Three polarized electrons on a sphere around a monopole

Three polarized electrons move on a continuous sphere of radius R = 1 bohr, pierced evenly by ten flux quanta (all Landau levels, no Zeeman term). In units of R and ħ²/mR², and with kinetic momenta π, H = Σ½πᵢ² + ΣV over three pairs, with V = 1/r along the chord r. E is the lowest level with L = 3.

Bounds are rounded outwards (lower ones down, upper ones up). Gaps come from the printed numbers.

Shells l = 5, 6, 7, 8, … have energies 2.5, 8.5, 15.5, 23.5, … This symmetry first occurs in the configuration (5)³, and has 1, 4, 3, 3, 2, 7, 3, … multiplets at kinetic energies 7.5, 13.5, 19.5, 20.5, 25.5, 26.5, 28.5, … So r ≤ 2 gives E ≥ 7.5 + 3 × 0.5 = 9.

In Legendre polynomials 1/r = ΣPₖ and r = 4/3 − (4/5)P₁ − (4/21)P₂ − (4/45)P₃ − (4/77)P₄ − … By exchange symmetry and angular momentum J, that state and the first of some other symmetries have these numbers of pairs.
pair | J | ⟨1/r⟩ = ⟨P₀⟩ + ⟨P₁⟩ + … | ⟨r⟩ | L = 3 | L = 2 | L = 5 | L = 0
(5)², antisymmetric | 1 | 1 − 29/36 + 27/52 − 24/91 + 4/39 + … = 1265/2394 | 2750/1449 | 0 | 0 | 26/55 | 0
(5)², antisymmetric | 3 | 1 − 2/3 + 44/169 − 129/8281 − 23/507 + … ≈ 0.553339 | 1.82006 | 4/11 | 40/33 | 672/715 | 0
(5)², antisymmetric | 5 | 1 − 5/12 − 55/676 + 180/1183 − 20/507 + … ≈ 0.608769 | 1.67095 | 25/13 | 28/39 | 15/26 | 3
(5)², antisymmetric | 7 | 1 − 1/18 − 99/338 + 24/1183 + 32/507 + … ≈ 0.729462 | 1.42859 | 102/143 | 153/143 | 2/143 | 0
(5)², antisymmetric | 9 | 1 + 5/12 − 45/676 − 180/1183 − 12/169 + … ≈ 1.10801 | 1.03052 | 0 | 0 | 285/286 | 0
For L = 3, first order is 7.5 + 1 × (0.20121 + 1.17071 + 0.52032), so E ≤ 9.393. Bazley's V ≥ Π(ΠV⁻¹Π)⁻¹Π, with Π projecting on this configuration, puts 1/⟨r⟩ for ⟨1/r⟩, giving 7.5 + 1 × (0.19979 + 1.15089 + 0.49929) ≈ 9.350. The untouched levels start at 13.5, so E ≥ 9.349.

Projecting V + c on all products under a kinetic cut leaves the others above cut − 3c. For example 1/(V + 15) ≈ 0.0627 − 0.00334P₁ − 0.00293P₂ − 0.00261P₃ − … Against Rayleigh–Ritz there, relative to the Coulomb shift 1.89:
cut | multiplets | c | lower | upper | gap | time
20.5 | 8 | 3.7 | 9.38950 | 9.39026 | 0.040% | 50 ms
28.5 | 20 | 6.3 | 9.38994 | 9.39010 | 0.0085% | 0.17 s
40.5 | 42 | 10.3 | 9.390023 | 9.390069 | 0.0024% | 0.53 s
54.5 | 87 | 15 | 9.390048 | 9.390059 | 0.00058% | 2.2 s
At the last cut c = 0 would give 9.389952. Altogether 9.390048 ≤ E ≤ 9.390059. In the trial state's main configurations, the projected (and trial) state has weight 1.000 (1.000) in (5)³, and its pairs average P₁ ≈ −0.364 (−0.364), P₂ ≈ −0.091 (−0.091) and P₃ ≈ 0.104 (0.104).

The same method encloses those other symmetries' lowest levels.
symmetry | first in | first order | lowest level | against E
L = 2 | (5)³ | 7.5 + 1 × (0.67071 + 0.43706 + 0.78047) ≈ 9.388 | [9.38602, 9.38608] | 0.003968 to 0.004039 below
L = 5 | (5)³ | 7.5 + 1 × (0.24979 + 0.52006 + 0.35121 + 0.01020 + 1.10414) ≈ 9.735 | [9.7101, 9.7119] | 0.320041 to 0.321852 above
L = 0 | (5)³ | 7.5 + 1 × (1.82631) ≈ 9.326 | [9.32578, 9.32580] | 0.064248 to 0.064279 below